Order of two Bloch levels at k = (1, 0, 1/2) in a base-centred orthorhombic lattice with space group Cmcm

A particle in the infinite continuum has H = −∇² + V, with

V = −2.5 C₁ − 4 C₂
C₁ = cos x cos y
C₂ = cos x sin y sin z

The coordinates are the phases bᵢ·r of the conventional cell's reciprocal basis, so ∇² = ∂x² + 1.5∂y² + 2∂z², with energies in units of ħ²b₁²/2m. Reciprocal vectors G = (h, j, l) have integer entries with h + j even, and |G|² = h² + 1.5j² + 2l².

At Bloch vector k = (1, 0, 1/2), sector A is odd under (x, y, z) → (−x, y, z) and (x, y, −z + π). Sector B is even under (−x, y, z) and (x, −y, −z). Bound their lowest levels, E_A and E_B, and Δ = E_B − E_A.

Bounds and percentage ranges are rounded outwards (lower limits down, upper ones up). Percentages, and bounds on Δ for this V, come from the printed numbers.

Term by term V ≥ −(2.5×1 + 4×1) = −6.5, and subdividing the cell proves V ≥ v = −4.72.

Sector A has symmetrized waves of kinetic energy 1.5, 5.5, 6, …, of which 14 are needed.

function | kinetic energy t | mean square
f₁ = sin x cos(z/2) − sin x sin(z/2) | 1.5 | 1/2
f₂ = sin x cos(3z/2) + sin x sin(3z/2) | 5.5 | 1/2
f₃ = sin 2x sin(y + z/2) − sin 2x cos(y − z/2) | 6 | 1/2
f₄ = sin 2x cos(y + z/2) + sin 2x sin(y − z/2) | 6 | 1/2
f₅ = sin x sin(2y + z/2) − sin x cos(2y − z/2) | 7.5 | 1/2
f₆ = sin x cos(2y + z/2) + sin x sin(2y − z/2) | 7.5 | 1/2
f₇ = sin 3x cos(z/2) − sin 3x sin(z/2) | 9.5 | 1/2
f₈ = sin 2x sin(y + 3z/2) + sin 2x cos(y − 3z/2) | 10 | 1/2
f₉ = sin 2x cos(y + 3z/2) − sin 2x sin(y − 3z/2) | 10 | 1/2
f₁₀ = sin x sin(2y + 3z/2) + sin x cos(2y − 3z/2) | 11.5 | 1/2
f₁₁ = sin 3x cos(3z/2) + sin 3x sin(3z/2) | 13.5 | 1/2
f₁₂ = sin 3x sin(2y + z/2) − sin 3x cos(2y − z/2) | 15.5 | 1/2
f₁₃ = sin 3x cos(2y + z/2) + sin 3x sin(2y − z/2) | 15.5 | 1/2
f₁₄ = sin 3x sin(2y + 3z/2) + sin 3x cos(2y − 3z/2) | 19.5 | 1/2

C₁f₁ = −(1/4) f₃ + (1/4) f₄
C₂f₁ = −(1/8) f₃ − (1/8) f₄ + (1/8) f₈ − (1/8) f₉
Vf₁ = 1.125 f₃ − 0.125 f₄ − 0.5 f₈ + 0.5 f₉
C₁f₃ = −(1/4) f₁ + (1/4) f₅ − (1/4) f₇ + (1/4) f₁₂
C₂f₃ = −(1/8) f₁ + (1/8) f₂ + (1/8) f₆ − (1/8) f₇ − (1/8) f₁₀ + (1/8) f₁₁ + (1/8) f₁₃ − (1/8) f₁₄
Vf₃ = 1.125 f₁ − 0.5 f₂ − 0.625 f₅ − 0.5 f₆ + 1.125 f₇ + 0.5 f₁₀ − 0.5 f₁₁ − 0.625 f₁₂ − 0.5 f₁₃ + 0.5 f₁₄

So f₁ has energy θ = 1.5, and squared couplings (after normalization) w₃ = 1.125² = 1.265625, w₄ = 0.125² = 0.015625, w₈ = 0.5² = 0.25 and w₉ = 0.5² = 0.25. Orthogonal to f₁ and f₃, H ≥ t + v ≥ 5.5 − 4.72 = 0.78. So E = 0.68 is a lower bound if the Schur complement of H − E on f₁ and f₃ is nonnegative. Each other function lowers that by at most the product of its couplings over t + v − E, which leaves 1/2 × [[a, b], [b, c]], with
a = 0.82 − 0.015625/0.6 − 0.5/4.6 ≥ 0.685
c = 5.32 − 0.25/0.1 − 0.640625/2.1 − 1.265625/4.1 − 0.25/6.1 − 0.25/8.1 − 0.640625/10.1 − 0.25/14.1 ≥ 2.053
b = 1.125
As a > 0 and ac ≥ b², E_A ≥ 0.68. From above, f₁ + u f₃ has energy (1.5 + 2.25 u + 6 u²)/(1 + u²), and u = −0.24 gives E_A ≤ 1.24.

Sector B starts at t = 1.5, 2, 2, …, of which 13 are needed.

function | t | mean square
g₁ = cos x cos(z/2) | 1.5 | 1/4
g₂ = cos(y + z/2) | 2 | 1/2
g₃ = cos(y − z/2) | 2 | 1/2
g₄ = cos x cos(3z/2) | 5.5 | 1/4
g₅ = cos 2x cos(y + z/2) | 6 | 1/4
g₆ = cos 2x cos(y − z/2) | 6 | 1/4
g₇ = cos(y + 3z/2) | 6 | 1/2
g₈ = cos(y − 3z/2) | 6 | 1/2
g₉ = cos x cos(2y + z/2) | 7.5 | 1/4
g₁₀ = cos x cos(2y − z/2) | 7.5 | 1/4
g₁₁ = cos 2x cos(y + 3z/2) | 10 | 1/4
g₁₂ = cos 2x cos(y − 3z/2) | 10 | 1/4
g₁₃ = cos x cos(2y − 3z/2) | 11.5 | 1/4

C₁g₁ = (1/4) g₂ + (1/4) g₃ + (1/4) g₅ + (1/4) g₆
C₂g₁ = −(1/8) g₂ + (1/8) g₃ − (1/8) g₅ + (1/8) g₆ − (1/8) g₇ + (1/8) g₈ − (1/8) g₁₁ + (1/8) g₁₂
Vg₁ = −0.125 g₂ − 1.125 g₃ − 0.125 g₅ − 1.125 g₆ + 0.5 g₇ − 0.5 g₈ + 0.5 g₁₁ − 0.5 g₁₂
C₁g₃ = (1/2) g₁ + (1/2) g₁₀
C₂g₃ = (1/4) g₁ − (1/4) g₄ − (1/4) g₉ + (1/4) g₁₃
Vg₃ = −2.25 g₁ + g₄ + g₉ − 1.25 g₁₀ − g₁₃

Here θ = 1.5, and w₂ = 0.125²×2 = 0.03125, w₃ = 1.125²×2 = 2.53125, w₅ = 0.125² = 0.015625, w₆ = 1.125² = 1.265625, w₇ = 0.5²×2 = 0.5, w₈ = 0.5²×2 = 0.5, w₁₁ = 0.5² = 0.25 and w₁₂ = 0.5² = 0.25. Keeping g₁ and g₃, with E = −2.74 below 2 − 4.72:
a = 4.24 − 0.03125/0.02 − 2.28125/4.02 − 0.5/8.02 ≥ 2.047
c = 9.48 − 1/3.52 − 2.5625/5.52 − 1/9.52 ≥ 8.626
b = −2.25
As a > 0 and ac ≥ b², E_B ≥ −2.74. From above, g₁ + u g₃ has energy (1.5 − 4.5 u + 4 u²)/(1 + 2 u²), and u = 0.6 gives E_B ≤ 0.14.

So far −3.98 ≤ Δ ≤ −0.54, which already puts B lower. Now let P project on a sector's n functions of least kinetic energy, listed above or not. Ritz's upper bound ignores the rest. Schur's lower bound keeps the couplings to them, but lowers V to −4.72 among them. Aronszajn's lowers W = V + 4.72 ≥ 0 to WP(PWP)⁻¹PW, and also bounds the second level, which Temple's inequality needs.

sector | n | Ritz (upper) | Schur | Aronszajn | Temple | (upper − best lower)/splitting | time
A | 1 | 1.50 | 0.20 | 0.36 | no bound | 79% | 5 ms
A | 4 | 1.23 | 1.06 | 1.07 | 0.79 | 11% | 3 ms
A | 9 | 1.158 | 1.143 | 1.144 | 1.124 | 0.97% | 4 ms
A | 21 | 1.1503 | 1.1476 | 1.1477 | 1.1399 | 0.18% | 6 ms
A | 47 | 1.1482911 | 1.1482840 | 1.1482841 | 1.1482329 | 0.00048% | 9 ms
B | 1 | 1.50 | −3.33 | −2.78 | no bound | 296% | 2 ms
B | 3 | 0.13 | −0.85 | −0.66 | −8.74 | 55% | 2 ms
B | 8 | −0.13 | −0.47 | −0.41 | −1.24 | 19% | 2 ms
B | 21 | −0.2926 | −0.2990 | −0.2986 | −0.3395 | 0.41% | 4 ms
B | 48 | −0.29744 | −0.29756 | −0.29756 | −0.29895 | 0.0083% | 9 ms
B | 108 | −0.29754390 | −0.29754403 | −0.29754402 | −0.29754694 | 8.3×10⁻⁶% | 19 ms

Hence −1.44583512 ≤ Δ ≤ −1.44582800, and B is lower. Among all the levels at this k (uncertified), E_A is shared by bands 3 and 4 and E_B is shared by bands 1 and 2.

First-order perturbation theory gives Δ = 0, missing the splitting. Second order gives 1.5 − 1.28125/4.5 − 0.5/8.5 ≈ 1.156454 for A, which is provably too high, by 0.56% to 0.57% of |Δ|. For B it gives 1.5 − 2.5625/0.5 − 2.28125/4.5 − 0.5/8.5 ≈ −4.190768, which is provably too low, by about 269% of |Δ|.

By Hellmann–Feynman, ⟨C⟩ is a level's slope in that term's amplitude. Every term has mean 0 in f₁ and g₁. The means in the converged states are uncertified, and the last column is proved.

term | mean in state A | in state B | Δ without the term
C₁ | 0.14 | 0.45 | [−0.983, −0.982]
C₂ | 0.09 | 0.31 | [−0.993, −0.992]